An image state outside a metal in a pressing field

The image charge is 1, and its plane lies β = 0.5 behind the wall, so v = 0.25/(z + 0.5). In atomic units H = −½ d²/dz² + V on the continuum z > 0, with a hard wall at 0 and V = −v + 0.002z. Enclose E, the second level.

Bounds are rounded outwards (lower ones down, upper ones up), and coefficients so as to lower each tangent and raise the parabola; even an exact value may get a small safety margin. Gaps and percentages come from the printed numbers.

Near 0, v ≈ 0.5 − z, and far out v ≈ 0.25/z − 0.125/z². Since V ≥ −0.25/z, the Coulomb level with one node, n = 2, gives E ≥ −0.25²/(2·2²) = −1/128. V is convex in 1/z, so it lies above its tangent at z = 9.5, 0.03674 − 0.4062/z. Hence E ≥ 0.03674 − 0.4062²/(2·2²) ≥ 0.01611. V is concave in z², so it lies below the parabola −0.00649 + 0.0000912z² that touches at z = 16. Its frequency is ω = √0.0001824, so E ≤ −0.00649 + 3.5ω ≤ 0.04078.

Some values, each from the unrounded v:
z | z·v | V | tangent | parabola
0.4 | 0.111 | −0.277 | −0.979 | −0.00648
1 | 0.167 | −0.165 | −0.369 | −0.00640
4 | 0.222 | −0.0476 | −0.0648 | −0.00503
7 | 0.233 | −0.0193 | −0.0213 | −0.00202
10 | 0.238 | −0.00381 | −0.00388 | 0.00263
20 | 0.244 | 0.0278 | 0.0164 | 0.0300
40 | 0.247 | 0.0738 | 0.0266 | 0.139
70 | 0.248 | 0.136 | 0.0309 | 0.440

Temple's E ≥ ⟨H⟩ − variance/(ρ − ⟨H⟩) needs a floor ρ under all but two levels. The tangent at z = 14, with n = 3, gives 0.0554 − 0.6251²/(2·3²) ≥ 0.03369. Counting nodes in a staircase below V gives ρ = 0.0509.

Lehmann's and Ritz's bounds from z (1 + αz)exp(−αz), with a geometric sequence of α chosen afresh in each row. The moments (uncertified) are Ritz's, and the variance is that of the mixture with the highest Temple bound. Gaps are relative to the last ⟨v⟩.
functions | first α | ratio | ⟨z⟩ | ⟨v⟩ | variance | lower | upper | gap/⟨v⟩ | seconds, given the α
2 | 0.24 | 1.2 | 14.6 | 0.0252 | 3.1e-5 | 0.0274 | 0.0289 | 0.060 | 0.02
3 | 0.17 | 1.2 | 14.7 | 0.0240 | 3.1e-5 | 0.02770 | 0.02864 | 0.037 | 0.02
4 | 0.3 | 1.2 | 14.1 | 0.0251 | 2.5e-6 | 0.02828 | 0.02840 | 0.0048 | 0.02
6 | 0.3 | 1.2 | 14.1 | 0.0251 | 4.4e-6 | 0.028355 | 0.028394 | 0.0016 | 0.03
9 | 0.2 | 1.2 | 14.1 | 0.0251 | 1.7e-7 | 0.0283662 | 0.0283735 | 2.9e-4 | 0.04
13 | 0.2 | 1.2 | 14.1 | 0.0251 | 2.9e-9 | 0.02837328 | 0.02837340 | 4.8e-6 | 0.05
18 | 0.1 | 1.2 | 14.1 | 0.0251 | 1.4e-10 | 0.0283733736 | 0.0283733799 | 2.5e-7 | 0.08

So 0.0283733736 ≤ E ≤ 0.0283733799. Half of the variance comes from z < 6.4 with two functions, and from z < 0.39 with 18. Relative to ⟨v⟩, the earlier lower bounds fall short of the best upper one by 144% (Coulomb) and 49% (tangent).

Varying β:
β | tangent | parabola | lower | upper
0.175 | 0.01531 | 0.04048 | 0.026348 | 0.026351
0.35 | 0.01575 | 0.04064 | 0.027539 | 0.027541
0.5 | 0.01611 | 0.04078 | 0.028373 | 0.028374
0.7 | 0.01658 | 0.04096 | 0.029313 | 0.029314
1.4 | 0.01805 | 0.04155 | 0.031738 | 0.031741